Three proposed lower bounds for one electron and charges 4 and 3/2 at R = 0.45

In atomic units and in the continuum, h = −∇²/2 − 4/r₁ − 3/(2r₂), with the centres fixed 0.45 apart. E is its lowest level.
Test these claims.
(a) The first atom has at least −8, and by Newton's theorem its cloud feels at most (3/2)/0.45 from the other centre, so E ≥ −8 − (3/2)/0.45.
(b) By Teller's theorem the total energy, with the repulsion 6/0.45, is at least that of the separated parts, so E ≥ −8 − 6/0.45.
(c) Each centre binds the electron by at most its own 1s energy, so E ≥ −8 − 9/8.

Final and intermediate bounds are rounded outwards (lower ones down, upper ones up) unless marked otherwise, with their coefficients and those of P rounded in the safe direction. The gap comes from the printed bounds.

1. A bound that holds. Put ξ = (r₁ + r₂)/0.45, η = (r₂ − r₁)/0.45, x = (1 − η)/2 and ψ = (ξ + c)^σ·e^(βη − pξ)P(x), with σ = 2.475/(2p) − 1. Then hψ/ψ + 2p²/0.45² = (GP/P − f)/(2r₁r₂), where y = 1/(ξ + c),
f = σ[2pc + σ + 1 − 2(p(c² − 1) + cσ)y + (σ − 1)(c² − 1)y²] and GP = x(1 − x)(4(p² − β²)P + 4βP′ − P″) + (1 − 2x)((2β − 1.125)P − P′).
By Barta's inequality, P > 0 and GP ≥ P·max f prove that h is at least −2p²/R², with R the distance between the centres. P comes from the power series, and a polynomial is nonnegative on [0, 1] if its coefficients' running sums are.
At p = 1.08, σ = 2.475/2.16 − 1 ≈ 0.14583, and c = 0.9 gives f ≤ 0.451 + 0.022y + 0.024y² ≤ 0.470 for 0 < y ≤ 1/1.9.
With β = 0.5, P = 1 − 0.6x + 0.46x² − 0.06x³ + 0.07x⁴ has GP − 0.470P = 0.005 + 0.0326x + 0.05134x² − 0.003764x³ + 0.357238x⁴ − 0.065972x⁵ − 0.256592x⁶, with running sums 0.005, 0.0376, 0.08894, 0.085176, 0.442414, 0.376442, 0.11985.
So E ≥ −2·1.08²/0.45² = −11.52.

2. A trial state. Take e^(−ξ)Y with Y = 1 + 0.7η + 0.3η². The volume element is (ξ² − η²)dξ dη. So for charges Z₁ and Z₂ and a decay rate w in ξ, ⟨h⟩ = 2⟨w²(ξ² − 1) + (1 − η²)Y′²/Y² − R(Z₁ + Z₂)ξ − R(Z₁ − Z₂)η⟩/(R²⟨ξ² − η²⟩), with separate averages over ξ and η. The weight e^(−2ξ) on ξ > 1 gives ⟨ξ⟩ = 3/2 and ⟨ξ²⟩ = 5/2. Also
Y² = 1 + 1.4η + 1.09η² + 0.42η³ + 0.09η⁴ and (1 − η²)Y′² = 0.49 + 0.84η − 0.13η² − 0.84η³ − 0.36η⁴.
The weight Y² has mean 518/375 on |η| < 1, and gives ⟨η⟩ = 59/148, ⟨η²⟩ = 1481/3626 and ⟨(1 − η²)Y′²/Y²⟩ = 281/1036. So
⟨h⟩ ≈ 2(1²·1.5 + 0.271236 − 2.475·1.5 − 1.125·0.398649)/(0.45²(2.5 − 0.408439)), and ⟨h⟩ ≤ −11.284.

3. The claims.
(a) comes to about −11.333, which the bounds here don't decide. The argument fails. Newton's theorem needs a spherical cloud, and the electron can move towards the other centre.
(b) comes to −21.333 (rounded up). That's true, as E ≥ −11.52, but the argument fails. Teller's theorem is about the Thomas–Fermi functional, not the Schrödinger equation.
(c) comes to −9.125, and is false: the trial state lies at least 2.159 below it. Each 1s energy uses the whole kinetic energy, and h has it only once.

Result: −11.52 ≤ E ≤ −11.284. The gap is 2.1% of the trial state's total binding, 11.284.